Kerr modes with pair creation on an infinite decorated chain of three sites per cell

The a are boson annihilation operators, with no limit on the numbers n = a†a. H is the sum of h over all shifts of the site numbers by multiples of 3. Enclose the ground-state energy per cell, e₀, for
  (a) h = a₂†a₂ + 2a₁†²a₁² + 2a₂†²a₂² + 3a₃†²a₃² − (a₁a₃ + 12a₁² + a₂a₃ + 12a₂² + 4a₃a₅ + 4a₃a₆ + 6a₃² + h.c.)
  (b) h = −2a₁†a₁ − 2a₂†a₂ − 2a₃†a₃ + a₁†²a₁² + a₂†²a₂² + 2a₃†²a₃² − (6a₁a₃ + 2a₁² + 2a₂a₃ + 6a₂² + 6a₃a₅ + a₃a₆ + 4a₃² + h.c.)
  (c) h = 4a₁†a₁ − 4a₂†a₂ + 3a₁†²a₁² + a₂†²a₂² + 2a₃†²a₃² − (6a₁a₃ + 4a₁² + 6a₂a₃ + 4a₂² + 6a₃a₅ + 2a₃a₆ + 4a₃² + h.c.)
  (d) h = 4a₁†a₁ − 8a₂†a₂ + a₃†a₃ + 3a₁†²a₁² + a₂†²a₂² + a₃†²a₃² − (6a₁a₃ + 2a₂a₃ + 2a₃a₅ + 2a₃a₆ + 2a₃² + h.c.)

Bounds are rounded outwards (lower ones down, upper ones up). Percentages come from the rounded numbers as printed.

(a) With |A|² = A†A, put each term that changes the n's into a square:
  (1/6)|3a₁ − 2a₃†|² = 2/3 + (3/2)a₁†a₁ + (2/3)a₃†a₃ − (a₁a₃ + h.c.)
  |a₂ − a₃†|² = 1 + a₂†a₂ + a₃†a₃ − (a₂a₃ + h.c.)
  (1/3)|4a₃ − 3a₅†|² = 3 + (16/3)a₃†a₃ + 3a₅†a₅ − (4a₃a₅ + h.c.)
  4|a₃ − a₆†|² = 4 + 4a₃†a₃ + 4a₆†a₆ − (4a₃a₆ + h.c.)
  (12/7)|−7 + a₁²|² = 84 + (12/7)a₁†²a₁² − (12a₁² + h.c.)
  (12/7)|−7 + a₂²|² = 84 + (12/7)a₂†²a₂² − (12a₂² + h.c.)
  (3/2)|−4 + a₃²|² = 24 + (3/2)a₃†²a₃² − (6a₃² + h.c.)
Since a†²a² = n(n − 1), what is left, up to shifts, is −602/3 and a function of each whole number n:
  (2/7)n₁(n₁ − 1) − (3/2)n₁ ≥ −39/14, at n₁ = 3
  (2/7)n₂(n₂ − 1) − 3n₂ ≥ −66/7, at n₂ = 6
  (3/2)n₃(n₃ − 1) − 15n₃ ≥ −45, at n₃ = 5
The squares are nonnegative, so adding all this gives e₀ ≥ −257.8810.

For an upper bound, take coherent states with α = (2.5, 2.5, 2) in every cell, which replace each a and a† by its α. Then ⟨h⟩ = 6.25 + 2·39.0625 + 2·39.0625 + 3·16 − 2·5 − 24·6.25 − 2·5 − 24·6.25 − 8·5 − 8·4 − 12·4 = −229.5.

Hence −257.8810 ≤ e₀ ≤ −229.5, a gap of 12% of the trial energy's depth below the vacuum (at 0).

(b) Take
  6|a₁ − a₃†|² = 6 + 6a₁†a₁ + 6a₃†a₃ − (6a₁a₃ + h.c.)
  2|a₂ − a₃†|² = 2 + 2a₂†a₂ + 2a₃†a₃ − (2a₂a₃ + h.c.)
  (1/2)|4a₃ − 3a₅†|² = 9/2 + 8a₃†a₃ + (9/2)a₅†a₅ − (6a₃a₅ + h.c.)
  |a₃ − a₆†|² = 1 + a₃†a₃ + a₆†a₆ − (a₃a₆ + h.c.)
  (1/3)|−6 + a₁²|² = 12 + (1/3)a₁†²a₁² − (2a₁² + h.c.)
  (3/5)|−10 + a₂²|² = 60 + (3/5)a₂†²a₂² − (6a₂² + h.c.)
  (4/7)|−7 + a₃²|² = 28 + (4/7)a₃†²a₃² − (4a₃² + h.c.)
What is left, up to shifts, is −227/2 and
  (2/3)n₁(n₁ − 1) − 8n₁ ≥ −28, at n₁ = 6
  (2/5)n₂(n₂ − 1) − (17/2)n₂ ≥ −99/2, at n₂ = 11
  (10/7)n₃(n₃ − 1) − 20n₃ ≥ −80, at n₃ = 7
So e₀ ≥ −271.

For an upper bound, take coherent states with α = (2.5, 3, 2.5) in every cell. Then ⟨h⟩ = −2·6.25 − 2·9 − 2·6.25 + 39.0625 + 81 + 2·39.0625 − 12·6.25 − 4·6.25 − 4·7.5 − 12·9 − 12·7.5 − 2·6.25 − 8·6.25 = −235.3125.

Hence −271 ≤ e₀ ≤ −235.3125, a gap of 15% of the trial energy's depth below the vacuum (at 0).

(c) Take
  3|2a₁ − a₃†|² = 3 + 12a₁†a₁ + 3a₃†a₃ − (6a₁a₃ + h.c.)
  6|a₂ − a₃†|² = 6 + 6a₂†a₂ + 6a₃†a₃ − (6a₂a₃ + h.c.)
  (1/2)|4a₃ − 3a₅†|² = 9/2 + 8a₃†a₃ + (9/2)a₅†a₅ − (6a₃a₅ + h.c.)
  2|a₃ − a₆†|² = 2 + 2a₃†a₃ + 2a₆†a₆ − (2a₃a₆ + h.c.)
  (2/5)|−5 + 2a₁²|² = 10 + (8/5)a₁†²a₁² − (4a₁² + h.c.)
  (4/11)|−11 + a₂²|² = 44 + (4/11)a₂†²a₂² − (4a₂² + h.c.)
  (4/7)|−7 + a₃²|² = 28 + (4/7)a₃†²a₃² − (4a₃² + h.c.)
What is left, up to shifts, is −195/2 and
  (7/5)n₁(n₁ − 1) − 8n₁ ≥ −78/5, at n₁ = 3
  (7/11)n₂(n₂ − 1) − (29/2)n₂ ≥ −90, at n₂ = 12
  (10/7)n₃(n₃ − 1) − 21n₃ ≥ −88, at n₃ = 8
So e₀ ≥ −2911/10 = −291.1.

For an upper bound, take coherent states with α = (1.6, 3.4, 2.8) in every cell. Then ⟨h⟩ = 4·2.56 − 4·11.56 + 3·6.5536 + 133.6336 + 2·61.4656 − 12·4.48 − 8·2.56 − 12·9.52 − 8·11.56 − 12·9.52 − 4·7.84 − 8·7.84 = −249.0544.

Hence −291.1 ≤ e₀ ≤ −249.0544, a gap of 17% of the trial energy's depth below the vacuum (at 0).

(d) Take
  3|2a₁ − a₃†|² = 3 + 12a₁†a₁ + 3a₃†a₃ − (6a₁a₃ + h.c.)
  2|a₂ − a₃†|² = 2 + 2a₂†a₂ + 2a₃†a₃ − (2a₂a₃ + h.c.)
  2|a₃ − a₅†|² = 2 + 2a₃†a₃ + 2a₅†a₅ − (2a₃a₅ + h.c.)
  2|a₃ − a₆†|² = 2 + 2a₃†a₃ + 2a₆†a₆ − (2a₃a₆ + h.c.)
  (2/7)|−7 + a₃²|² = 14 + (2/7)a₃†²a₃² − (2a₃² + h.c.)
What is left, up to shifts, is −23 and
  3n₁(n₁ − 1) − 8n₁ ≥ −10, at n₁ = 2
  n₂(n₂ − 1) − 12n₂ ≥ −42, at n₂ = 6
  (5/7)n₃(n₃ − 1) − 10n₃ ≥ −40, at n₃ = 7
So e₀ ≥ −115.

For an upper bound, take coherent states with α = (1.2, 2.4, 2.6) in every cell. Then ⟨h⟩ = 4·1.44 − 8·5.76 + 6.76 + 3·2.0736 + 33.1776 + 45.6976 − 12·3.12 − 4·6.24 − 4·6.24 − 4·6.76 − 4·6.76 = −89.904.

Hence −115 ≤ e₀ ≤ −89.904, a gap of 28% of the trial energy's depth below the vacuum (at 0).